20 strictly correlated electrons in a dome-shaped dot with an exponential core

In the continuous plane, 20 electrons have a density ρ that is the sum of a part ∝ exp(−2r), holding 2, and a part ∝ (1 − r²/100)² for r < 10, holding 18. Pairs at distance d repel with w = 1/√(d² + 0.25). V is the least mean repulsion of any plan, a joint distribution of the 20 positions with density ρ.

Bounds on V are rounded outwards (lower ones down, upper ones up), and percentages come from the printed numbers.

A first bound uses only ∫r²ρ = 2·1.5 + 18·25 = 453. As Σ_{i<j} d² = 20Σ|r_i|² − |Σr_i|², the mean d² of the 190 pairs is at most (2/19)·453 ≈ 47.7, and since w is falling and convex in d², V is at least 190 times w at that d²: V ≥ 27.4.

Upper bounds. The mean number N(r) within r is 1, 2, … at r = 0.663, 1.13, 1.60, 2.05, 2.46, 2.85, 3.21, 3.56, 3.89, 4.22, 4.54, 4.87, 5.20, 5.54, 5.90, 6.28, 6.71, 7.21, 7.86. Cut ρ into 2000 thin annuli of equal weight, deal them into 100 equally likely configurations, optimize each one's angles and rotate it at random. Placing electrons at N(r) = t, 1 + t, 2 + t, … for 0 < t < 1 gives V ≤ 38.3228, the zigzag t, 2 − t, 2 + t, 4 − t, 4 + t, … gives 38.2461, and annealing the deal gives 38.2189 (7 s).

Lower bounds. Suppose w ≥ g = u(r) + u(r′) + Σ_{l≤L} K_l(r, r′) cos lθ at all radii and mutual angles θ, where each kernel K_l is positive semidefinite. Summed over all pairs and self-pairs, its term is a sum of squared multipole moments, which average at least those of ρ (zero for l > 0). So V ≥ 19∫ρu + ½∬ρρK₀ − ½Σ∫ρK_l(r, r). A semidefinite program finds g in 20 radial splines, and interval arithmetic checks it everywhere, lowering it slightly where needed. Gaps to the best plan are relative to its repulsion:
L | unknowns | V ≥ | gap | time | g at r = r′ = 4.2
0 | 210 | 27.0832 | 29% | 3 s | 0.119
1 | 420 | 33.9293 | 11% | 5 s | 0.167 + 0.073 cos θ
2 | 630 | 36.3807 | 4.8% | 7 s | 0.196 + 0.114 cos θ + 0.037 cos 2θ
3 | 840 | 37.4222 | 2.1% | 9 s | 0.214 + 0.142 cos θ + 0.059 cos 2θ + 0.020 cos 3θ
4 | 1050 | 37.8819 | 0.88% | 8 s | 0.227 + 0.162 cos θ + 0.076 cos 2θ + 0.034 cos 3θ + 0.011 cos 4θ
6 | 1470 | 38.1665 | 0.14% | 9 s | 0.242 + 0.185 cos θ + 0.095 cos 2θ + 0.049 cos 3θ + 0.024 cos 4θ + 0.010 cos 5θ + 0.003 cos 6θ
8 | 1890 | 38.1958 | 0.060% | 14 s | 0.245 + 0.192 cos θ + 0.100 cos 2θ + 0.054 cos 3θ + 0.028 cos 4θ + 0.013 cos 5θ + 0.005 cos 6θ + 0.002 cos 7θ
12 | 2730 | 38.1965 | 0.059% | 30 s | 0.245 + 0.191 cos θ + 0.100 cos 2θ + 0.054 cos 3θ + 0.027 cos 4θ + 0.013 cos 5θ + 0.005 cos 6θ + 0.002 cos 7θ
Terms of g under 0.0005 in size are left out.

So 38.1965 ≤ V ≤ 38.2189. What follows is uncertified.

The bound's derivative approximates the Kantorovich potential v = δV/δρ; a trap −v would balance the repulsion. The last three columns are averages over the best plan, for an electron at r and for the count within r:
r | N(r) | ρ | v − v(8.8) | outward force | distance to nearest neighbour | count's variance
0.24 | 0.20 | 0.96 | 4.07 | 0.34 | 1.3 | 0.2
0.47 | 0.60 | 0.67 | 3.97 | 0.51 | 1.3 | 0.2
1.5 | 2.79 | 0.23 | 3.29 | 0.66 | 1.6 | 0.2
2.4 | 4.84 | 0.16 | 2.74 | 0.57 | 2.1 | 0.5
3.2 | 6.96 | 0.14 | 2.31 | 0.51 | 2.5 | 0.7
3.9 | 9.02 | 0.12 | 1.96 | 0.50 | 2.7 | 1.1
4.6 | 11.18 | 0.11 | 1.61 | 0.49 | 2.8 | 0.3
5.2 | 13.01 | 0.092 | 1.32 | 0.48 | 3.0 | 0.2
6 | 15.28 | 0.070 | 0.957 | 0.44 | 3.2 | 0.8
6.9 | 17.41 | 0.047 | 0.592 | 0.37 | 3.6 | 0.6
8.2 | 19.37 | 0.018 | 0.164 | 0.29 | 4.2 | 0.3
8.8 | 19.79 | 0.0087 | 0 | 0.25 | 4.6 | 0.2

How closely the rounded series for g follow w at r = r′ = 4.2 (rounded and not yet lowered, they can slightly exceed it):
θ | w | L = 1 | L = 2 | L = 4 | L = 12
15° | 0.830 | 0.238 | 0.338 | 0.479 | 0.571
30° | 0.448 | 0.230 | 0.313 | 0.400 | 0.429
45° | 0.307 | 0.219 | 0.277 | 0.307 | 0.307
60° | 0.236 | 0.204 | 0.235 | 0.231 | 0.236
75° | 0.195 | 0.186 | 0.193 | 0.185 | 0.194
90° | 0.168 | 0.167 | 0.159 | 0.162 | 0.167
105° | 0.150 | 0.148 | 0.134 | 0.149 | 0.150
120° | 0.137 | 0.131 | 0.121 | 0.137 | 0.138
150° | 0.123 | 0.104 | 0.116 | 0.119 | 0.124
180° | 0.119 | 0.094 | 0.119 | 0.118 | 0.117

Each program's dual is a relaxed pair distribution. In any plan 20 + 2⟨Σ_{i<j} cos lθ⟩ is a mean square, but these distributions need to keep it nonnegative only for l ≤ L:
l | L = 1 | L = 2 | L = 4 | L = 12 | plan
1 | 0.2 | 0.2 | 0.2 | 0.3 | 0.3
2 | −350 | 1.0 | 0.7 | 0.5 | 0.3
3 | 75 | −328 | 4 | 2.8 | 1.7
4 | 371 | 88 | 2.8 | 6 | 6
5 | −66 | 46 | −241 | 2.1 | 2.3
6 | −303 | 325 | 102 | 26 | 29